Ising trigonal bipyramid of five spins with a mode that stretches one bond and shortens another

With Pauli matrices X, Y, Z, and no cut-off on the quanta, whose energy is the unit,
H = h + a†a + gV(a + a†), g = 1,
h = 0.5(X₁ + X₂ + X₃ + X₄ + X₅) − 0.5(Z₁Z₂ + Z₁Z₃ + Z₁Z₄ + Z₁Z₅ + Z₂Z₃ + Z₂Z₄ + Z₂Z₅ + Z₃Z₄ + Z₃Z₅),
V = Z₁Z₃ − Z₃Z₅.
Enclose the lowest energy E.

Bounds are rounded outwards (lower ones down, upper ones up). Gaps come from the printed numbers.

h has the lowest level −4.865. With |A|² = A†A, dropping |a + gV|² leaves h − V² ≥ −6.161, where
V² = 2 − 2Z₁Z₅.
The bound ignores the commutators
C = [h, V] = −i(Y₁Z₃ + Z₁Y₃ − Y₃Z₅ − Z₃Y₅),
D = [V, C] = −2(X₁ + X₅) − 4X₃ + 4Z₁X₃Z₅,
C†C = 4 + 2(X₁X₃ − Y₁Y₅ − Z₁Z₅ + X₃X₅).

Eigenstates have ⟨[H, Va]⟩ = ⟨(C − V)a − gV²⟩ = 0. Adding cg times this and its adjoint turns the square into |a + g(1 − c)V − gcC|², and leaves h − g²[(1 + c²)V² − c(1 − c)D + c²C†C]. Its lowest level, a lower bound on E for any c, is at least −6.008 at c = 0.03, −5.944 at 0.05, −5.941 at 0.1, −6.129 at 0.15 and −6.463 at 0.2 (near the best of eleven values tried, 20 ms in all). For c = 0.1 the operator is
h − 1.01V² + 0.09D − 0.01C†C = −2.06 + 0.32(X₁ + X₅) + 0.5(X₂ + X₄) + 0.14X₃ − 0.5(Z₁Z₂ + Z₁Z₃ + Z₁Z₄ + Z₂Z₃ + Z₂Z₄ + Z₂Z₅ + Z₃Z₄ + Z₃Z₅) − 0.02(X₁X₃ − Y₁Y₅ + X₃X₅) + 1.54Z₁Z₅ + 0.36Z₁X₃Z₅.

The adiabatic bound works with the coordinate q = (a + a†)/2 instead. The zero-point energy of an oscillator of frequency κ gives a†a ≥ (1 − κ²)q² − (1 − κ)/2, and what is left can be minimized at each q. The lowest level of h + 2qV is concave in q, so it lies above its chords, and its slope is at most 4 in size. At q = −2.4, −2, …, 2.4 it is at least −11.377, −9.795, −8.226, −6.697, −5.392, −4.932, −4.866, −4.882, −5.046, −5.951, −7.417, −8.971, −10.548. With κ = 0.05 the worst piece is −1.95 + 3.9225q + 0.9975q² − 0.475, at q ≈ −1.966, so E ≥ −6.282. A finer and wider grid gives −6.280 at κ = 0.05, and a coherent state at q = −2 gives E ≤ −5.794.

Ritz gives −4.919 with 1 quantum, −4.970 with 2, −5.288 with 4, −5.756 with 8 and −5.8089345 with 16. From below, E ≥ x if every 32×32 pivot Fₙ = h + n − x − (n + 1)g²VFₙ₊₁⁻¹V is positive, where a completed square shows Fₙ ≥ n/2 for large n. With that and Ritz at 28 quanta, E is in [−5.8089431, −5.8089430] (0.1 s). Relative to the shift from h's level (≈ 0.944) the gaps are 37% (square), 14% (commutator) and 50% (adiabatic).

uncertified means | h | V² | D | C†C
lowest level at c = 0 | −2.83 | 3.33 | 6.11 | 5.77
at c = 0.1 | −2.10 | 3.70 | −0.63 | 4.94
Ritz state, with ⟨a†a⟩ ≈ 3.8 | −1.97 | 3.90 | 1.22 | 6.10

As g varies, with the lower bounds on the left:
g | square | commutator (c) | adiabatic (κ) | E | coherent state
0.25 | −4.878 | −4.871 (0.15) | −4.891 (0.95) | [−4.868, −4.867] | −4.865
0.5 | −4.932 | −4.890 (0.15) | −4.966 (0.8) | [−4.878, −4.877] | −4.865
0.75 | −5.140 | −4.963 (0.2) | −5.116 (0.5) | [−4.906, −4.905] | −4.865
1 | −6.161 | −5.941 (0.1) | −6.280 (0.05) | [−5.809, −5.808] | −5.794
1.5 | −10.932 | −10.761 (0.03) | −11.238 (0.05) | [−10.742, −10.741] | −10.739
2 | −17.890 | −17.747 (0.02) | −18.224 (0) | [−17.724, −17.723] | −17.723